Ising network of six spins with a mode that stretches one bond

With Pauli matrices X, Y, Z, and no cut-off on the quanta, whose energy is the unit,
H = h + a†a + gV(a + a†), g = 1,
h = 0.5(X₁ + X₂ + X₃ + X₄ + X₅ + X₆) + Z₁Z₂ + Z₂Z₃ + Z₂Z₄ + Z₂Z₅ + Z₂Z₆ + Z₃Z₄ + Z₄Z₅,
V = Z₂Z₄.
Enclose the lowest energy E.

Bounds are rounded outwards (lower ones down, upper ones up). Gaps come from the printed numbers.

h has the lowest level −5.5623. With |A|² = A†A, dropping |a + gV|² leaves h − V² ≥ −6.563, where
V² = 1.
The bound ignores the commutators
C = [h, V] = −i(Y₂Z₄ + Z₂Y₄),
D = [V, C] = −2(X₂ + X₄),
C†C = 2 + 2X₂X₄.

Eigenstates have ⟨[H, Va]⟩ = ⟨(C − V)a − gV²⟩ = 0. Adding cg times this and its adjoint turns the square into |a + g(1 − c)V − gcC|², and leaves h − g²[(1 + c²)V² − c(1 − c)D + c²C†C]. Its lowest level, a lower bound on E for any c, is at least −6.524 at c = 0.03, −6.504 at 0.05, −6.478 at 0.1, −6.481 at 0.15 and −6.511 at 0.2 (near the best of eleven values tried, 20 ms in all). For c = 0.1 the operator is
h − 1.01V² + 0.09D − 0.01C†C = −1.03 + 0.5(X₁ + X₃ + X₅ + X₆) + 0.32(X₂ + X₄) + Z₁Z₂ + Z₂Z₃ + Z₂Z₄ + Z₂Z₅ + Z₂Z₆ + Z₃Z₄ + Z₄Z₅ − 0.02X₂X₄.

The adiabatic bound works with the coordinate q = (a + a†)/2 instead. The zero-point energy of an oscillator of frequency κ gives a†a ≥ (1 − κ²)q² − (1 − κ)/2, and what is left can be minimized at each q. The lowest level of h + 2qV is concave in q, so it lies above its chords, and its slope is at most 2 in size. At q = −1.2, −1, …, 1.2 it is at least −7.824, −7.432, −7.042, −6.655, −6.274, −5.905, −5.563, −5.308, −5.33, −5.611, −5.966, −6.341, −6.726. With κ = 0.25 the worst piece is −5.472 + 1.96q + 0.9375q² − 0.375, at q ≈ −1.045, so E ≥ −6.872. A finer and wider grid gives −6.871 at κ = 0.25, and a coherent state at q = −1 gives E ≤ −6.431.

Ritz gives −6.099 with 1 quantum, −6.316 with 2, −6.4308 with 4 and −6.4406991 with 8. From below, E ≥ x if every 64×64 pivot Fₙ = h + n − x − (n + 1)g²VFₙ₊₁⁻¹V is positive, where a completed square shows Fₙ ≥ n/2 for large n. With that and Ritz at 19 quanta, E is in [−6.4407055, −6.4407054] (0.1 s). Relative to the shift from h's level (≈ 0.878) the gaps are 14% (square), 4.2% (commutator) and 49% (adiabatic).

uncertified means | h | D | C†C
lowest level at c = 0 | −5.56 | 1.51 | 2.22
at c = 0.1 | −5.54 | 1.06 | 2.13
Ritz state, with ⟨a†a⟩ ≈ 0.93 | −5.48 | 0.65 | 2.08

As g varies, with the lower bounds on the left:
g | square | commutator (c) | adiabatic (κ) | E | coherent state
0.25 | −5.625 | −5.618 (0.15) | −5.786 (0.8) | [−5.611, −5.610] | −5.603
0.5 | −5.813 | −5.785 (0.15) | −6.065 (0.55) | [−5.764, −5.763] | −5.747
0.75 | −6.125 | −6.069 (0.15) | −6.419 (0.35) | [−6.036, −6.035] | −6.020
1 | −6.563 | −6.478 (0.1) | −6.871 (0.25) | [−6.441, −6.440] | −6.431
1.5 | −7.813 | −7.686 (0.1) | −8.124 (0.1) | [−7.654, −7.653] | −7.650
2 | −9.563 | −9.403 (0.05) | −9.871 (0.05) | [−9.387, −9.386] | −9.385